Ising model on the compressed body-centred tetragonal lattice, with J₁, J₂, J₃, J₄, J₆ and h

The infinite compressed body-centred tetragonal lattice consists of the integer points (x, y, z) with all three coordinates even or all odd, with metric R² = 2x² + 2y² + z². Each site has a spin σ = ±1, and H = Σ J σᵢσⱼ − Σ h σᵢ, counting each pair once, with couplings labelled by symmetry class.

class | R² | example | pairs per site
1 | 4 | (0,0,0) to (0,0,2) | 1
2 | 5 | (0,0,0) to (1,1,1) | 4
3 | 8 | (0,0,0) to (2,0,0) | 2
4 | 12 | (0,0,0) to (2,0,2) | 4
6 | 16 | (0,0,0) to (2,2,0), Δz = 0 | 2

Bound the ground-state energy per site, E₀, for (J₁, J₂, J₃, J₄, J₆, h) = (5, 4, 1, −2, 1, 32), (3, 1, −1, 1, 1, 22), (4, 1, 2, 1, −2, 28), (5, 4, 1, 1, 1, 11), (20, 15, 12, 6, 13, 107) and (12, 2, 5, 3, 1, 79).

With spatial averages M = ⟨σ⟩ and C = ⟨σᵢσⱼ⟩, the energy per site is E = J₁C₁ + 4J₂C₂ + 2J₃C₃ + 4J₄C₄ + 2J₆C₆ − hM. An inequality that holds in every state of a small cluster can be averaged over all the cluster's symmetry images. That makes it a linear constraint on these moments in any configuration, periodic or not. Below, a, b, c, … are the values on a cluster's sites, in order, and brackets give the classes of their pairs. Each step adds a constraint that the last optimum violates, and minimizes E again. The steps were picked from a wider search, with the final certificate known.

For (5, 4, 1, −2, 1, 32), E = −32M + 5C₁ + 16C₂ + 2C₃ − 8C₄ + 2C₆. Term by term, E ≥ −65 at the moments (M, C₁, C₂, C₃, C₄, C₆) = (1, −1, −1, −1, 1, −1).
On the pair a (0,0,0), b (1,1,1) [in class 2], L₁ = ⟨(1−a)(1−b)⟩ = 1 − 2M + C₂ ≥ 0. It was −2 at the last optimum; now linear programming gives E ≥ −33 at (1, −1, 1, −1, 1, −1).
On (0,0,0), (0,0,2) [in class 1], L₂ = ⟨(1−a)(1−b)⟩ = 1 − 2M + C₁ ≥ 0. It was −2, but (0, −1, −1, −1, 1, −1) still reaches −33.
On the triangle a (2,0,0), b (0,2,0), c (0,0,2) [ac, bc in class 4; ab in 6], ⟨(a+b−c)²⟩ = 3 − 4C₄ + 2C₆ ≥ 1, as the sum is odd, so L₃ = 1 − 2C₄ + C₆ ≥ 0. It was −2; now E ≥ −29 at (0, −1, −1, −1, 1, 1).
On (0,0,0), (1,1,1), (0,0,2) [ac in 1; ab, bc in 2], (a+b+c)² ≥ 1 gives L₄ = 1 + C₁ + 2C₂ ≥ 0. It was −2; now E ≥ −77/3 at (1/3, −1/3, −1/3, −1, 1, 1).
On (0,0,0), (2,0,0) [in class 3], L₅ = ⟨(1−a)(1−b)⟩ = 1 − 2M + C₃ ≥ 0. It was −2/3; now E ≥ −73/3 at (1/3, −1/3, −1/3, −1/3, 1, 1).
On the tetrahedron a (0,0,0), b (2,0,0), c (1,−1,1), d (1,1,1) [ac, ad, bc, bd in 2; ab, cd in 3], ⟨(a+b+c+d−1)²⟩ = 5 − 8M + 8C₂ + 4C₃ ≥ 1, so L₆ = 1 − 2M + 2C₂ + C₃ ≥ 0. It was −2/3; now E ≥ −23 at (1/3, −1/3, −1/3, 1/3, 1, 1).
On (0,0,0), (2,0,0), (0,0,2) [ac in 1; ab in 3; bc in 4], (a−b+c)² ≥ 1 gives L₇ = 1 + C₁ − C₃ − C₄ ≥ 0. It was −2/3; now E ≥ −22 at (1/2, 0, 0, 0, 1, 1).
The certificate is E + 22 = 9L₁ + (7/2)L₂ + 2L₃ + (7/2)L₆ + (3/2)L₇ + (5/2)(1 − C₄), in which no term is negative. From above, a search of periodic cells suggests σ = −1 only where x + y + z ≡ 0 mod 4 (4-site cell). Per cell 2 of 4, 8 of 16, 4 of 8, 0 of 16 and 0 of 8 pairs are antiparallel, which matches the optimum, so E₀ = −22.
Relative to the ordering energy (a uniformly random configuration’s energy minus this one’s), 22, the gap went 195%, 50%, 50%, 32%, 17%, 11%, 4.5%, 0, and dropping one constraint reopens it to 41% (L₁), 4.5% (L₂), 18% (L₃), 11% (L₆) or 4.5% (L₇). For general couplings the multipliers are (h − 2J₁ − 4J₃)/2 on L₁, (2J₁ − 8J₂ + 4J₃ + h)/4 on L₂, 2J₆ on L₃, (2J₁ + 8J₂ + 4J₃ − h)/4 on L₆, (2J₁ + 8J₂ − 4J₃ − h)/4 on L₇ and (4J₃ + h − 2J₁ − 8J₂ − 16J₄ − 16J₆)/4 on (1 − C₄). Varying J₃ alone, the proof holds for −3/2 ≤ J₃ ≤ 5/2.

For (3, 1, −1, 1, 1, 22), E = −22M + 3C₁ + 4C₂ − 2C₃ + 4C₄ + 2C₆. With L₁ to L₇, E ≥ −23 at (1, 1, 1, 1, −1, −1).
On (0,0,0), (2,0,2) [in class 4], L₈ = ⟨(1−a)(1−b)⟩ = 1 − 2M + C₄ ≥ 0. It was −2; now E ≥ −15 at (1/2, 0, 0, 1, 0, −1).
On (0,0,0), (2,2,0) [in class 6], L₉ = ⟨(1−a)(1−b)⟩ = 1 − 2M + C₆ ≥ 0. It was −1; now E ≥ −41/3 at (1/3, −1/3, −1/3, 1, −1/3, −1/3).
On (0,0,0), (2,0,0), (0,2,0) [ab, ac in 3; bc in 6], (b+c−a)² ≥ 1 gives L₁₀ = 1 − 2C₃ + C₆ ≥ 0. It was −4/3; now E ≥ −37/3 at (1/3, −1/3, −1/3, 1/3, −1/3, −1/3).
On the tetrahedron a (2,0,0), b (0,2,0), c (1,1,1), d (0,0,2) [ac, bc, cd in 2; ad, bd in 4; ab in 6], ⟨(a+b+c+d−1)²⟩ = 5 − 8M + 6C₂ + 4C₄ + 2C₆ ≥ 1, so L₁₁ = 2 − 4M + 3C₂ + 2C₄ + C₆ ≥ 0. It was −4/3; now E ≥ −12 at (1/2, 0, 0, 1/2, 0, 0).
On a (0,0,0), b (2,2,0), c (1,1,1), d (2,0,2), e (0,2,2) [ac, bc, cd, ce in 2; ad, ae, bd, be in 4; ab, de in 6], ⟨(a+b+c+d+e−2)²⟩ = 9 − 20M + 8C₂ + 8C₄ + 4C₆ ≥ 1, so L₁₂ = 2 − 5M + 2C₂ + 2C₄ + C₆ ≥ 0. It was −1/2; now E ≥ −59/5 at (3/5, 1/5, 1/5, 3/5, 1/5, 1/5).
The certificate is E + 59/5 = (16/5)L₁ + 3L₂ + (16/5)L₈ + (3/5)L₉ + L₁₀ + (2/5)L₁₂. Take σ = −1 only where 2x + z ≡ 0 mod 5 (5-site cell). Per cell 2 of 5, 8 of 20, 2 of 10, 8 of 20 and 4 of 10 pairs are antiparallel, which matches the optimum, so E₀ = −59/5.
Relative to the ordering energy, 59/5, the gap went 95%, 27%, 16%, 4.5%, 1.7%, 0, and dropping one constraint reopens it to 27% (L₁), 14% (L₂), 27% (L₈), 2.9% (L₉), 6.8% (L₁₀) or 1.7% (L₁₂). For general couplings the multipliers are (4J₂ + 2h − 4J₁ − 4J₃ − 16J₄ − 8J₆)/5 on L₁, J₁ on L₂, (4J₄ + 2h − 4J₁ − 16J₂ − 4J₃ − 8J₆)/5 on L₈, (3J₃ + 6J₆ + h − 2J₁ − 8J₂ − 8J₄)/5 on L₉, −J₃ on L₁₀ and (2J₁ + 8J₂ + 2J₃ + 8J₄ + 4J₆ − h)/5 on L₁₂. Varying h alone, the proof holds for 19 ≤ h ≤ 24. Below 19 the structure is beaten by σ = −1 only where z ≡ 0 mod 3 (3-site cell), with moments (1/3, −1/3, −1/3, 1, −1/3, 1). Above 24 it is beaten by σ = +1 everywhere, with moments (1, 1, 1, 1, 1, 1).

For (4, 1, 2, 1, −2, 28), E = −28M + 4C₁ + 4C₂ + 4C₃ + 4C₄ − 4C₆. With L₁ to L₁₂, E ≥ −18 at (1/2, 0, 0, 0, 0, 1).
On a (0,0,0), b (2,0,0), c (1,−1,1), d (1,1,1), e (0,0,2) [ae in 1; ac, ad, bc, bd, ce, de in 2; ab, cd in 3; be in 4], ⟨(a+b+c+d+e−2)²⟩ = 9 − 20M + 2C₁ + 12C₂ + 4C₃ + 2C₄ ≥ 1, so L₁₃ = 4 − 10M + C₁ + 6C₂ + 2C₃ + C₄ ≥ 0. It was −1; now E ≥ −88/5 at (3/5, 1/5, 1/5, 1/5, 1/5, 1).
On the octahedron a (0,0,0), b (2,0,0), c (1,−1,1), d (1,1,1), e (0,0,2), f (2,0,2) [ae, bf in 1; ac, ad, bc, bd, ce, cf, de, df in 2; ab, cd, ef in 3; af, be in 4], ⟨(a+b+c+d+e+f−3)²⟩ = 15 − 36M + 4C₁ + 16C₂ + 6C₃ + 4C₄ ≥ 1, so L₁₄ = 7 − 18M + 2C₁ + 8C₂ + 3C₃ + 2C₄ ≥ 0. It was −4/5; now E ≥ −52/3 at (2/3, 1/3, 1/3, 1/3, 1/3, 1).
The certificate is E + 52/3 = (4/3)L₁ + (10/3)L₂ + 3L₅ + (10/3)L₈ + (1/3)L₁₄ + 4(1 − C₆). Take σ = −1 only where 3x + 3y + 2z ≡ 0 mod 12 (6-site cell). Per cell 2 of 6, 8 of 24, 4 of 12, 8 of 24 and 0 of 12 pairs are antiparallel, which matches the optimum, so E₀ = −52/3.
Relative to the ordering energy, 52/3, the gap went 3.8%, 1.5%, 0, and dropping one constraint reopens it to 3.8% (L₁), 15% (L₂), 25% (L₅), 15% (L₈) or 1.5% (L₁₄). The simpler choice of σ = +1 everywhere has moments (1, 1, 1, 1, 1, 1), so the certificate's nonzero term is L₁₄ = 4, and it lies (1/3)·4 = 4/3 above the lower bound.

For (5, 4, 1, 1, 1, 11), E = −11M + 5C₁ + 16C₂ + 2C₃ + 4C₄ + 2C₆. With L₁ to L₁₄, E ≥ −11 at (0, −1, 0, −1, −1, 0).
On the tetrahedron a (0,0,0), b (2,2,0), c (2,0,2), d (0,2,2) [ac, ad, bc, bd in 4; ab, cd in 6], ⟨(a+b+c+d−1)²⟩ = 5 − 8M + 8C₄ + 4C₆ ≥ 1, so L₁₅ = 1 − 2M + 2C₄ + C₆ ≥ 0. It was −1; now E ≥ −179/18 at (1/6, −5/9, −2/9, −2/9, 0, −2/3).
On the sites of L₁₄, ⟨(a+b+c+d+e+f−1)²⟩ = 7 − 12M + 4C₁ + 16C₂ + 6C₃ + 4C₄ ≥ 1, so L₁₆ = 3 − 6M + 2C₁ + 8C₂ + 3C₃ + 2C₄ ≥ 0. It was −14/9; now E ≥ −60/7 at (1/7, −5/7, −1/7, 1/7, 0, −5/7).
On the rhombus a (0,0,0), b (−1,−1,1), c (1,1,1), d (0,0,2) [ad in 1; ab, ac, bd, cd in 2; bc in 6], ⟨(a+b+c+d−1)²⟩ = 5 − 8M + 2C₁ + 8C₂ + 2C₆ ≥ 1, so L₁₇ = 2 − 4M + C₁ + 4C₂ + C₆ ≥ 0. It was −4/7; now E ≥ −42/5 at (1/5, −3/5, −1/5, 3/5, −2/5, 1/5).
The certificate is E + 42/5 = (1/10)L₂ + (9/5)L₄ + (11/10)L₁₀ + (3/5)L₁₅ + (7/5)L₁₆ + (3/10)L₁₇. Take σ = −1 only where 2x + z ≡ 0, 1 mod 5 (5-site cell). Per cell 4 of 5, 12 of 20, 2 of 10, 14 of 20 and 4 of 10 pairs are antiparallel, which matches the optimum, so E₀ = −42/5.
Relative to the ordering energy, 42/5, the gap went 31%, 18%, 2.0%, 0, and dropping one constraint reopens it to 19% (L₄), 7.1% (L₁₅), 17% (L₁₆) or 2.0% (L₁₇). Dropping just L₂ or L₁₀ costs nothing. As C₆ = 1/5 − (4/5)L₂ + (8/5)L₄ − (9/5)L₁₀ + (6/5)L₁₅ − (6/5)L₁₆ + (8/5)L₁₇, any configuration within ε of E₀ has 1/5 − 8ε ≤ C₆ ≤ 1/5 + (16/3)ε.

For (20, 15, 12, 6, 13, 107), E = −107M + 20C₁ + 60C₂ + 24C₃ + 24C₄ + 26C₆. With L₁ to L₁₇, E ≥ −55 at (0, −1, 1/4, −1, 0, −1).
On the rectangle a (0,0,0), b (2,0,0), c (0,0,2), d (2,0,2) [ac, bd in 1; ab, cd in 3; ad, bc in 4], ⟨(a+b+c+d−1)²⟩ = 5 − 8M + 4C₁ + 4C₃ + 4C₄ ≥ 1, so L₁₈ = 1 − 2M + C₁ + C₃ + C₄ ≥ 0. It was −1; now E ≥ −849/16 at (5/16, −1/4, −1/32, −1/8, 0, −3/8).
On the square a (0,0,0), b (2,0,0), c (0,2,0), d (2,2,0) [ab, ac, bd, cd in 3; ad, bc in 6], ⟨(a+b+c+d−1)²⟩ = 5 − 8M + 8C₃ + 4C₆ ≥ 1, so L₁₉ = 1 − 2M + 2C₃ + C₆ ≥ 0. It was −1/4; now E ≥ −1179/23 at (7/23, −7/23, −1/23, −1/23, −1/23, −7/23).
On a (0,0,0), b (2,0,0), c (0,2,0), d (2,2,0), e (1,−1,1), f (−1,1,1), g (1,1,1), k (3,1,1), l (1,3,1), m (0,0,2), o (2,0,2), p (0,2,2), r (2,2,2), add these lines, whose means follow the arrows:
  −3(a + b + c + d + e + f + k + l + m + o + p + r) − 4g → −40M
  2(am + bo + cp + dr) → 8C₁
  ae + af + ag + be + bg + bk + cf + cg + cl + dg + dk + dl + em + eo + fm + fp + gm + go + gp + gr + ko + kr + lp + lr → 24C₂
  ab + ac + bd + cd + eg + fg + gk + gl + mo + mp + or + pr → 12C₃
  ao + ap + bm + br + cm + cr + do + dp → 8C₄
  ef + ek + fl + kl → 4C₆
Over 2¹³ states the least sum is −16, so L₂₀ = 4 − 10M + 2C₁ + 6C₂ + 3C₃ + 2C₄ + C₆ ≥ 0. It was −10/23; now E ≥ −199/4 at (1/4, −1/2, 0, 0, 0, −1/2).
The certificate is E + 199/4 = (11/8)L₂ + (59/8)L₁₅ + (75/8)L₁₇ + (7/4)L₁₈ + (11/2)L₁₉ + (15/4)L₂₀. Take σ = −1 only at (0,0,0), (3,1,1), (1,1,3), with periods (0,0,4), (2,2,2), (2,−2,2) (8-site cell). Per cell 6 of 8, 16 of 32, 8 of 16, 16 of 32 and 12 of 16 pairs are antiparallel, which matches the optimum, so E₀ = −199/4.
Relative to the ordering energy, 199/4, the gap went 11%, 6.7%, 3.0%, 0, and dropping one constraint reopens it to 6.5% (L₁₅), 7.5% (L₁₇), 0.59% (L₁₈), 5.5% (L₁₉) or 3.0% (L₂₀). Dropping just L₂ costs nothing. As C₄ = −(1/2)L₂ + (1/4)L₁₅ + (1/2)L₁₈ − (1/4)L₁₉, any configuration within ε of E₀ has −(4/11)ε ≤ C₄ ≤ (2/7)ε.

For (12, 2, 5, 3, 1, 79), E = −79M + 12C₁ + 8C₂ + 10C₃ + 12C₄ + 2C₆. With L₁ to L₂₀, E ≥ −38 at (2/3, 1/3, 1/3, 1/3, 1/3, 1/3).
On a (1,1,−1), b (0,0,0), c (2,0,0), d (0,2,0), e (2,2,0), f (1,−1,1), g (−1,1,1), k (1,1,1), l (3,1,1), m (0,0,2), o (2,0,2), p (0,2,2), r (2,2,2), s (1,1,3), add:
  −6(a + g + l + s) − 7(b + c + d + e + f + m + o + p + r) − 9k → −96M
  ak + bm + co + dp + er + ks → 6C₁
  ab + ac + ad + ae + bf + bg + bk + cf + ck + cl + dg + dk + ek + el + fm + fo + gm + gp + km + ko + kp + kr + lo + lr + ms + os + ps + rs → 28C₂
  bc + bd + ce + de + fk + gk + kl + mo + mp + or + pr → 11C₃
  af + ag + al + bp + cr + dm + dr + eo + ep + fs + gs + ls → 12C₄
  be + cd + fg + fl + mr + op → 6C₆
Over 2¹⁴ states the least sum is −41, so L₂₁ = 41 − 96M + 6C₁ + 28C₂ + 11C₃ + 12C₄ + 6C₆ ≥ 0. It was −2; now E ≥ −75/2 at (1/2, 0, 1/4, 0, 0, 0).
The certificate is E + 75/2 = (41/4)L₂ + (55/8)L₅ + (35/4)L₈ + (1/2)L₉ + (1/8)L₁₄ + (1/4)L₂₁. Take σ = −1 only at (0,0,0), with periods (1,1,1), (−1,−1,3), (−2,2,2) (4-site cell). Per cell 2 of 4, 6 of 16, 4 of 8, 8 of 16 and 4 of 8 pairs are antiparallel, which matches the optimum, so E₀ = −75/2.
Relative to the ordering energy, 75/2, the gap went 1.3%, 0, and dropping one constraint reopens it to 18% (L₂), 17% (L₅), 20% (L₈), 0.32% (L₉) or 1.3% (L₂₁). Dropping just L₁₄ costs nothing. The simpler choice of σ = +1 everywhere has moments (1, 1, 1, 1, 1, 1), so the certificate's nonzero terms are L₁₄ = 4 and L₂₁ = 8, and it lies (1/8)·4 + (1/4)·8 = 5/2 above the lower bound.

The searches whose results were kept took 2 s.